Sturm sequences for eleven bosons that pair into molecules

Atoms a and molecules b are bosons with a†a + 2b†b = 11, and H = Ub†²b² + δb†b + g(b†a² + h.c.). Enclose the two lowest levels E₀ and E₁ for
  (a) U = −1, δ = 2, g = 1
  (b) U = 3, δ = −1, g = 3
  (c) U = −1, δ = 4, g = 2
  (d) U = −1, δ = 1, g = 3

Bounds are rounded outwards (lower ones down, upper ones up), and square roots are rounded up. Percentages come from the rounded numbers as printed, and are rounded up.

(a) In the states with k molecules, for k = 0 to 5, H is tridiagonal, and the squared element from k to k + 1 is cₖ = g²(k + 1)(11 − 2k)(10 − 2k). The diagonal is d = (0, 2, 2, 0, −4, −10), and c = (110, 144, 126, 80, 30). With √c ≤ (10.5, 12, 11.3, 9, 5.5), Gershgorin gives E₀ ≥ −21.3. Gaussian elimination writes H − E as a sum of squares, weighted by the pivots q₀ = d₀ − E and qₖ₊₁ = dₖ₊₁ − E − cₖ/qₖ. By Sylvester's law of inertia, as many are negative as there are levels below E. They are exact fractions, shown rounded:
E | pivots (rounded) | levels below E
−18.7 | 18.70, 14.82, 10.98, 7.23, 3.63, 0.43 | 0
−18.6 | 18.60, 14.69, 10.79, 6.93, 3.05, −1.23 | 1
−13.7 | 13.70, 7.67, −3.07, 54.71, 8.24, 0.06 | 1
−13.6 | 13.60, 7.51, −3.57, 48.89, 7.96, −0.17 | 2
So −18.7 < E₀ < −18.6 and −13.7 < E₁ < −13.6. E₁ − E₀ is 5 to within 2.0%.

(b) The diagonal is d = (0, −1, 4, 15, 32, 55), and c = (990, 1296, 1134, 720, 270). With √c ≤ (31.5, 36, 33.7, 26.9, 16.5), Gershgorin gives E₀ ≥ −68.5.
E | pivots (rounded) | levels below E
−54 | 54.00, 34.67, 20.62, 13.99, 34.54, 101.18 | 0
−53 | 53.00, 33.32, 18.11, 5.37, −49.17, 113.49 | 1
−19 | 19.00, −34.11, 61.00, 15.41, 4.28, 10.87 | 1
−18 | 18.00, −38.00, 56.11, 12.79, −6.30, 115.84 | 2
So −54 < E₀ < −53 and −19 < E₁ < −18. E₁ − E₀ is 35 to within 2.9%.

(c) The diagonal is d = (0, 4, 6, 6, 4, 0), and c = (440, 576, 504, 320, 120). With √c ≤ (21, 24, 22.5, 17.9, 11), Gershgorin gives E₀ ≥ −41.
E | pivots (rounded) | levels below E
−33.8 | 33.80, 24.78, 16.56, 9.36, 3.61, 0.60 | 0
−33.7 | 33.70, 24.64, 16.33, 8.83, 1.46, −48.37 | 1
−17.8 | 17.80, −2.92, 221.12, 21.52, 6.93, 0.49 | 1
−17.7 | 17.70, −3.16, 206.05, 21.25, 6.64, −0.36 | 2
So −33.8 < E₀ < −33.7 and −17.8 < E₁ < −17.7. E₁ − E₀ is 16 to within 0.7%.

(d) The diagonal is d = (0, 1, 0, −3, −8, −15), and c = (990, 1296, 1134, 720, 270). With √c ≤ (31.5, 36, 33.7, 26.9, 16.5), Gershgorin gives E₀ ≥ −69.7.
E | pivots (rounded) | levels below E
−58.8 | 58.80, 42.96, 28.63, 16.20, 6.35, 1.28 | 0
−58.7 | 58.70, 42.83, 28.44, 15.83, 5.22, −7.99 | 1
−36.4 | 36.40, 10.20, −90.63, 45.91, 12.72, 0.17 | 1
−36.3 | 36.30, 10.03, −92.95, 45.50, 12.48, −0.34 | 2
So −58.8 < E₀ < −58.7 and −36.4 < E₁ < −36.3. E₁ − E₀ is 22.4 to within 0.5%.